Boundary terms in a cluster bound for the Hubbard model on a chain with four-rings and four sites per cell at n = 5/8

Spin-½ electrons move on an infinite one-dimensional lattice with sites A, B, C and D in each cell. Each cell's bonds, with the far end's cell offset in brackets, are of two types:
  α: A–C, B–C, A–C(1), B–C(1)
  β: A–D, B–D
Coordination numbers are 3 for A and B, 4 for C, and 2 for D.

  H = −Σ_bonds t T_ij + Σ_sites U d_i,

with T_ij = Σ_σ (c†_iσ c_jσ + h.c.), n_i = n_i↑ + n_i↓ and d_i = n_i↑ n_i↓. Here t = 1 and U = 4. There are n = 5/8 electrons per site, or 5/2 per cell, and e is the ground-state energy per site.

Take the cluster A0 D0 A1 C1, with sites numbered 1 to 4 in that order. Sites are named by position, so B1 is site B of cell 1. Which equalities between the means of equivalent operators raise its lower bound on e most, starting from equal weights?

Bounds are rounded outwards (lower ones down, upper ones up). Gaps and percentages come from the printed numbers.

Averaging a ground state over the lattice's symmetries keeps its energy and gives equivalent terms equal means. The equivalent sites are A ~ B. So if a cluster operator h has the same total coefficient, for each type of term, as one cell of H − μ Σ n_i, then 4e − 2.5μ = ⟨h⟩, which is at least the lowest level λ of h over all sectors of particle number and Sᶻ. Each bound has its own best μ, and a cluster's means refer to a mixture of the lowest states of h with the right density. The cluster has the bonds α 14 34, β 12. Equal weights give
  h = −2(T_12 + T_14 + T_34) + 4(d_1 + d_2 + d_3 + d_4) − μ[(n_1 + n_2 + n_3 + n_4)],
and e ≥ −1.4724 at μ ≈ −0.50. The largest sector has 36 states. Some of the means that should agree are (uncertified)
  d_1 0.083, d_3 0.025;
  T_14 1.178, T_34 1.099;
  n_1 0.720, n_3 0.530.

Upper bounds come from trial states. Uncorrelated sites, filled at random so as to minimize just the on-site terms, have energy 0. A Hartree–Fock state in a tripled cell (local spins up to 0.34, a net spin of 0.02 per site, densities that differ by up to 0.30 on equivalent sites) gives e ≤ −0.8494. Matrix-product states of bond dimension 16, 40 and 100 give e ≤ −0.9401, −0.9530 and −0.9534. A gap is the distance from a lower bound to −0.9534, relative to the energy 0.9534 gained over the uncorrelated sites.

If operators F and G are equivalent in the lattice, a multiple of F − G may be added to h, and the best one forces ⟨F⟩ = ⟨G⟩. We write S_i for the spin at i, X_ij = Σ_σ (c†_iσ c_jσ + h.c.) n_i,−σ, Y_ij = Σ_σ (c†_iσ c_jσ + h.c.)(n_i,−σ − n_j,−σ)² and S_ij = ½ c†_i σ c_j + h.c. (σ being the Pauli matrices). For the five types of operator whose means disagree most, among simple ones on up to three orbitals, imposing just the most violated relation gives
  X_14 − X_34, with mean 0.194: e ≥ −1.4618;
  n_1 − n_3, with mean 0.190: e ≥ −1.4613;
  Y_14 − Y_34, with mean 0.176: e ≥ −1.4683;
  n_1 T_34 − n_3 T_14, with mean 0.158: e ≥ −1.4651;
  n_1 n_4 − n_3 n_4, with mean 0.137: e ≥ −1.4613.
Each step below makes such trials and keeps the best, reoptimizing all coefficients. An arrow is a translation, and ~ another symmetry.
step | F | G | their sites | ⟨F⟩, ⟨G⟩ before | both after | lower bound | its rise as a share of the starting gap
1 | n_1 n_4 | n_3 n_4 | A0 C1 ~ A1 C1 | 0.375, 0.238 | 0.311 | −1.4613 | 2.1%
2 | d_1 | d_3 | A0 → A1 | 0.069, 0.033 | 0.051 | −1.4549 | 1.2%
3 | T_34 | T_14 | A1 C1 ~ A0 C1 | 1.222, 1.115 | 1.164 | −1.4514 | 0.7%
4 | Y_34 | Y_14 | A1 C1 ~ A0 C1 | 0.673, 0.661 | 0.666 | −1.4513 | 0.02%
5 | S_3·S_14 | S_1·S_34 | A1 A0 C1 ~ A0 A1 C1 | −0.217, −0.224 | −0.221 | −1.4508 | 0.1%
6 | X_31 | X_13 | A1 A0 ~ A0 A1 | 0.205, 0.197 | 0.200 | −1.4507 | 0.02%

At step 2 the largest mismatch, 0.083 between X_14 and X_34, would have gained 0.0027, against 0.0064 for the one kept. Steps 1, 4, 5 and 6 bring in operators that h did not contain. Rounded to three decimals, the final certificate, at μ = −0.512, adds to h
  0.325(n_1 n_4 − n_3 n_4) + 3.095(d_1 − d_3) + 0.141(T_34 − T_14) + 0.298(Y_34 − Y_14) + 0.668(S_3·S_14 − S_1·S_34) + 0.085(X_31 − X_13).
With 0, 1, 2, … electrons the lowest levels are about 0.00, −2.77, −4.522, −4.523, −3.81, −1.54, 2.61, 10.19, 20.10. The proved minimum gives e ≥ [−4.5229 − 0.512 × 2.5]/4 ≥ −1.4508. A separate certificate, not shown, has less rounded coefficients, and its own minimum over all particle numbers gives −1.4507.

Optimizing the weights of H's terms imposes 3 relations and gives −1.4516. Whole families, with P_ij = c†_i↑ c†_i↓ c_j↓ c_j↑ + h.c. and R_kij = c†_k↑ c†_k↓ (c_i↓ c_j↑ + c_j↓ c_i↑) + h.c., add to that:
family | more relations | lower bound | share of that gap closed
+ R_kij | 1 | −1.4513 | 0.1%
+ S_i·S_j | 1 | −1.4513 | 0.1%
+ n_i d_j | 3 | −1.4513 | 0.1%
+ S_k·S_ij | 1 | −1.4513 | 0.1%
+ d_k T_ij | 1 | −1.4514 | 0.04%
+ n_i n_j | 1 | −1.4514 | 0.04%
+ P_ij | 1 | −1.4514 | 0.04%
+ the families on up to two orbitals together | 11 | −1.4507 | 0.2%
+ the families on up to three orbitals together | 17 | −1.4507 | 0.2%
The single families' largest mismatches at the optimized weights are R_314 0.180 against R_134 0.159; S_3·S_4 −0.167 against S_1·S_4 −0.179; n_4 d_1 0.007 against n_4 d_3 0.005; S_3·S_14 −0.216 against S_1·S_34 −0.225; d_1 T_34 0.024 against d_3 T_14 0.020; n_1 n_4 0.322 against n_3 n_4 0.313; P_34 0.110 against P_14 0.105.
The families X_ij, n_k T_ij, n_k S_i·S_j, Y_ij, d_i d_j and d_k S_i·S_j, with eight relations in all, gain next to nothing alone and have no row. The last row took <0.1 s from a warm start, and the six chosen relations reach 100% of its gain over their starting point.

The gap 0.4973 of the best bound splits among the terms of H by the difference of their uncertified means:
term | coefficient per site | mean in the bound | in the best trial state | part of the gap
d_i on A and B | 2 | 0.0525 | 0.0244 | −0.056
d_i on C | 1 | 0.0856 | 0.0508 | −0.035
d_i on D | 1 | 0.0193 | 0.0358 | 0.017
T_ij on α bonds | −1 | 1.1650 | 0.6986 | 0.466
T_ij on β bonds | −0.5 | 0.9911 | 0.7807 | 0.105

Result: −1.4507 ≤ e ≤ −0.9534, a gap of 52%. The lower bound comes from the separate certificate for step 6. The best mean-field energy found, −0.8494, is too high by 0.1040 to 0.6013.